Smearing bounds for an electron gas in three bands

Point charges Z fill space on a rigid background of charge density −3/(4πr_s³), with Coulomb forces, in Hartree units. We bound the ground-state energy per particle, ε, at r_s = 0.5, 0.8, 6 and 50.

Species | Fixed share | Z | Principal masses | Statistics
A | 0.1 | 1 | 1, 1, 20 | Fermi, six flavours
B | 0.7 | 1 | 2, 2, 40 | Fermi, twelve flavours
C | 0.2 | 1 | 5, 5, 10 | Fermi, twelve flavours

Bounds are rounded outwards (lower ones down, upper ones up) unless marked ≈, and each species' trial energy is rounded up. Gaps come from the printed numbers.

Following Lieb and Narnhofer, smear each charge over a radius R, with a share Q(y) of it within yR. By Newton's theorem that lowers the repulsion, and with the self-energies Z²α/R added the electrostatic energy is positive. Here α = (1 + ∫₀¹Q²/y² dy)/2. The background costs ZβR²/(2r_s³) more, with β = ∫₀¹y² dQ. The best R = r_s∛(Zα/β) bounds the potential energy by −cZ^(5/3)/r_s, where c = (3/2)∛(α²β).

(a) The density ∝ y(1 + y²) has Q = (3/5)y⁴ + (2/5)y⁶, so Q²/y² = (9/25)y⁶ + (12/25)y⁸ + (4/25)y¹⁰. Then 2α = 1 + 9/175 + 4/75 + 4/275 = 6464/5775, and β = 2/5 + 3/10 = 7/10. So ∛(α/β) = 0.9281 and c ≤ 0.9045.

(b) The density ∝ (1 + 3y³) has Q = (2/5)y³ + (3/5)y⁶, so Q²/y² = (4/25)y⁴ + (12/25)y⁷ + (9/25)y¹⁰. Then 2α = 1 + 4/125 + 3/50 + 9/275 = 3093/2750, and β = 6/25 + 9/20 = 69/100. So ∛(α/β) = 0.9341 and c ≤ 0.9031.

(c) The density ∝ (1 + 5y³)/y has Q = (1/3)y² + (2/3)y⁵, so Q²/y² = (1/9)y² + (4/9)y⁵ + (4/9)y⁸. Then 2α = 1 + 1/27 + 2/27 + 4/81 = 94/81, and β = 1/6 + 10/21 = 9/14. So ∛(α/β) = 0.9664 and c ≤ 0.9007.

The uniform ball has α = β = 3/5 and c = 9/10, the best of these. Ideal Fermi seas, with the masses' geometric mean, bound the kinetic energy by (0.1 × 0.042162 + 0.7 × 0.048596 + 0.2 × 0.018167)/r_s² ≈ 0.041867/r_s². From above, fermions take the best of a Fermi sea, a polarized one and a polarized determinant of Gaussians on a bcc lattice. The species are either mixed but independent, or apart in neutral domains, and the table has each one's energy per particle.

r_s | 0.5 | 0.8 | 6 | 50
ε ≥, (a) | −1.642 | −1.066 | −0.1496 | −0.01808
ε ≥, (b) | −1.639 | −1.064 | −0.1494 | −0.01805
ε ≥, (c) | −1.634 | −1.061 | −0.1490 | −0.01800
ε ≥, uniform balls | −1.633 | −1.060 | −0.1489 | −0.01799
A mixed | −0.078 (sea) | −0.088 (sea) | −0.0426 (crystal) | −0.00720 (crystal)
B mixed | −0.180 (sea) | −0.158 (sea) | −0.0827 (crystal) | −0.01383 (crystal)
C mixed | −0.287 (polarized) | −0.273 (crystal) | −0.0686 (crystal) | −0.00970 (crystal)
ε ≤, mixed | −0.191 | −0.174 | −0.0758 | −0.01234
A apart | 0.251 (sea) | −0.026 (sea) | −0.0654 (crystal) | −0.01440 (crystal)
B apart | −0.175 (sea) | −0.167 (sea) | −0.0899 (crystal) | −0.01543 (crystal)
C apart | −0.286 (sea) | −0.278 (polarized) | −0.1075 (crystal) | −0.01617 (crystal)
ε ≤, apart | −0.154 | −0.175 | −0.0909 | −0.01547
best gap/(0.9/r_s) | 80% | 79% | 39% | 14%